A nuclear rotor with a frozen quasiparticle at spin 13/2: bounds from sums of squares

A rigid core with rotational constants a_k = 1, 2, 6 carries a fixed angular momentum j = (0, 0, 13/2). Its energy is Σ a_k (S_k − j_k)², less the constant 253.5. On the 14 states of S = 13/2, with [S_x, S_y] = iS_z,
H = S_x² + 2 S_y² + 6 S_z² − 78 S_z.
Bound the lowest eigenvalue E.

Bounds are rounded outwards (lower ones down, upper ones up). Gaps and percentages come from the printed numbers, unless stated otherwise.

A coherent state along the unit vector n has ⟨S_x²⟩ = 39 n_x² + 3.25, so ⟨H⟩ = 39 n_x² + 78 n_y² + 234 n_z² − 507 n_z + 29.25. At n = (0, 0, 1), E ≤ −243.750. At the unrounded minimum the curvatures of ⟨H⟩/S are 18.00 and 30.00, so harmonic fluctuations would lower its −243.7500 by (√30.00 − √18.00)²/4, to −244.1310 (uncertified). With m the projection on the unrounded best n, the states m = 11/2 and 9/2 lie 24.0 and 57.0 above m = 13/2, and |⟨13/2|H|9/2⟩| ≈ 4.42. Mixing m ≥ 9/2 gives E ≤ −244.0900 and m ≥ 5/2 gives E ≤ −244.0933.

Berezin–Lieb. H is an integral over coherent-state projectors, which resolve the identity, of a function found by S_x → 7.5 n_x and S_x² → 7.5·8 n_x² − 3.75. So E is at least that function's minimum on the sphere. The function is 60 n_x² + 120 n_y² + 360 n_z² − 585 n_z − 33.75. Adding −60 (n² − 1) and completing squares, E ≥ −33.75 + 60 − 292.5²/300 ≥ −258.938.

Real squares. Adding −0.4 times the Casimir S_x² + S_y² + S_z² = 48.75 gives H − 19.5 = 0.6 S_x² + 1.6 S_y² + 5.6 S_z² − 78 S_z. Completing each square, E ≥ 19.5 − 39²/5.6 ≥ −252.108. Equality would need the sharp values S_x = 0, S_y = 0 and S_z ≈ 6.96, against ΔS_x ΔS_y ≥ |⟨S_z⟩|/2 ≈ 3.48.

Complex squares are positive too, and bring in the commutators:
A = 0.94 S_x + 1.35 iS_y, A†A = 0.8836 S_x² + 1.8225 S_y² − 1.269 S_z,
B = 5.94 S_z − 38.325, B†B = 35.2836 S_z² − 455.301 S_z + 1468.805625.
With −0.06 times the Casimir,
H − 2.925 = 0.94 S_x² + 1.94 S_y² + 5.94 S_z² − 78 S_z = A†A/0.94 + B†B/5.94 + r S_y² − 38.325²/5.94,
where r = 1.94 − 1.35²/0.94 ≈ 0.0012 > 0. So E ≥ 2.925 − 38.325²/5.94 ≥ −244.349.

Diagonalization gives E ≤ −244.093353, which is about 0.343 below the best coherent state's −243.7500. Gaps are shares of that 0.343. The ground state's unrounded moments give ⟨A†A/0.94⟩ ≈ 0.10, ⟨B†B/5.94⟩ ≈ 0.15 and ⟨r S_y²⟩ ≈ 0.0031. The harmonic estimate is too low by 11%. The best sums of squares of polynomials of degree d in the spin give these bounds, beside the (uncertified) moments of their dual solutions. Each row has its own certificate, which isn't printed, so d = 1 can beat the rounded squares above.
d | operators | E ≥ | gap | ⟨S_x²⟩ | ⟨S_y²⟩ | ⟨S_z²⟩ | ⟨S_z⟩ | time
1 | 4 | −244.344340 | 73% | 4.66 | 2.24 | 41.84 | 6.47 | 20 ms
2 | 9 | −244.093354 | 0.00029% | 4.01 | 2.63 | 42.12 | 6.49 | 50 ms
exact | – | −244.093354 | – | 4.01 | 2.63 | 42.12 | 6.49 | –

For other spins, with the linear terms multiplied by S/6.5, the energy, that scale and each method's gap are below. The row S = 13/2 uses the figures above, and the others unrounded ones.
S | E ≤ | scale | Berezin–Lieb | real squares | d = 1 | d = 2
3 | −49.604 | 0.104 | 7681% | 2981% | 182% | ≤0.01%
13/2 | −244.093 | 0.343 | 4328% | 2337% | 73% | 0.00029%
13 | −995.355 | 0.855 | 3935% | 2012% | 35% | ≤0.01%
26 | −4018.937 | 1.94 | 3693% | 1838% | 17% | ≤0.01%